Proving the ground-state spin of a seven-site cluster with 16 bonds as the repulsion varies

The seven sites have one orbital each, and the 16 bonds are 1–2–…–7, 1–3, 1–4, 1–5, 1–6, 1–7, 2–4, 2–5, 2–6, 2–7 and 3–7. The Hamiltonian is H = −t Σ hᵢⱼ + Σ εᵢnᵢ + U Σ nᵢ↑nᵢ↓, where hᵢⱼ = Σσ (c†ᵢσ cⱼσ + h.c.) hops along a bond. Here t = −1, so energies are in units of |t|. The site energy εᵢ is −1 on sites 1 and 2, and 0 elsewhere.

E(S) is the finite model's lowest energy with six electrons and total spin S. Which spin is lowest at each point of 0.25 ≤ U ≤ 8?

Lower bounds are rounded down, intervals where the spin is proved are rounded inwards, and those that contain a crossing outwards. Percentages come from the printed intervals.

The one-electron levels are −2.317, −2, −1.618 (twice), 0.618 (twice) and 4.317, so six free electrons leave an open shell, with two in the two orbitals at −1.618. Values on a grid prove nothing in between, but each E is a minimum of functions linear in U, and so is concave. It therefore lies above the chord through any two lower bounds, between their points, and below the straight line ⟨H(U)⟩ of any one trial state, whose slope is that state's number of doubly occupied sites. The lower bounds below come from verified Cholesky factorizations (the numbers of multiplets are 490 for S = 0 and 588 for S = 1; 2.1 s in all), and the lines from the lowest state at each point, rounded upwards.

U | E(0) ≥ | line above E(0) | E(1) ≥ | line above E(1) | other spins ≥
0.25 | −11.4436 | −11.8634 + 1.6798U | −11.4907 | −11.8662 + 1.5023U | −9.0616
0.8 | −10.6105 | −11.4269 + 1.0207U | −10.6801 | −11.8357 + 1.4448U | −8.6692
1 | −10.4101 | −11.3927 + 0.9827U | −10.3984 | −11.4025 + 1.0043U | −8.5368
1.5 | −9.9425 | −11.2745 + 0.8881U | −9.9184 | −11.2912 + 0.9153U | −8.2339
2 | −9.5217 | −11.1129 + 0.7957U | −9.4835 | −11.1318 + 0.8243U | −7.9740
3 | −8.8127 | −10.6929 + 0.6268U | −8.7496 | −10.6858 + 0.6455U | −7.5717
4 | −8.2578 | −10.212 + 0.4886U | −8.1930 | −9.8283 + 0.4089U | −7.2869
5 | −7.8248 | −9.7368 + 0.3825U | −7.8269 | −9.4606 + 0.3268U | −7.0795
6 | −7.4841 | −9.3014 + 0.303U | −7.5335 | −9.1105 + 0.2629U | −6.9240
8 | −6.9923 | −8.5811 + 0.1987U | −7.1025 | −8.507 + 0.1756U | −6.7094

The lines above E(1) from U = 6 and 8 meet at U ≈ 6.913, at a height of −7.2931. The nearest rival chord, under E(0), is at −7.2596 there and clears both ends too, so S = 1 on that whole interval. Between U = 0.8 and 1, the chord under E(0) minus the line −11.8357 + 1.4448U above E(1) goes from 0.06936 to −0.0192, which gives S = 1 from 0.8 up to 0.95. Between U = 1 and 0.8, the chord under E(1) minus the line −11.3927 + 0.9827U above E(0) goes from 0.0116 to −0.07356, which gives S = 0 from 1 down to 0.98. The points were chosen one at a time, each near the middle of a long stretch that was still open. Using every interval's chords and the lines from its two ends, they decide this much:

point added | proved | share of the range left open
0.25 and 8 | S = 1 on (0.25, 0.3) and (7.73, 8) | 96%
4 | S = 1 on (0.25, 0.32) and (7.22, 8); S = 0 on (3.84, 4.29) | 83%
2 | S = 1 on (0.25, 0.36) and (7.22, 8); S = 0 on (1.9, 2.25) and (3.59, 4.29) | 75%
6 | S = 1 on (0.25, 0.36) and (5.61, 8); S = 0 on (1.9, 2.25) and (3.59, 4.4) | 53%
1 | S = 1 on (0.25, 0.62) and (5.61, 8); S = 0 on (0.98, 1.17), (1.69, 2.25) and (3.59, 4.4) | 44%
3 | S = 1 on (0.25, 0.62) and (5.61, 8); S = 0 on (0.98, 1.17) and (1.69, 4.4) | 27%
5 | S = 1 on (0.25, 0.62) and (4.99, 8); S = 0 on (0.98, 1.17) and (1.69, 4.84) | 13%
1.5 | S = 1 on (0.25, 0.62) and (4.99, 8); S = 0 on (0.98, 4.84) | 6.6%
0.8 | S = 1 on (0.25, 0.95) and (4.99, 8); S = 0 on (0.98, 4.84) | 2.3%

The triplet and the singlet cross somewhere in 0.95 ≤ U ≤ 0.98. At U = 1 their lines' slopes are 1.0043 and 0.9827, so raising U favours the singlet. The singlet and the triplet cross somewhere in 4.84 ≤ U ≤ 4.99. At U = 5 their lines' slopes are 0.3825 and 0.3268, so raising U favours the triplet.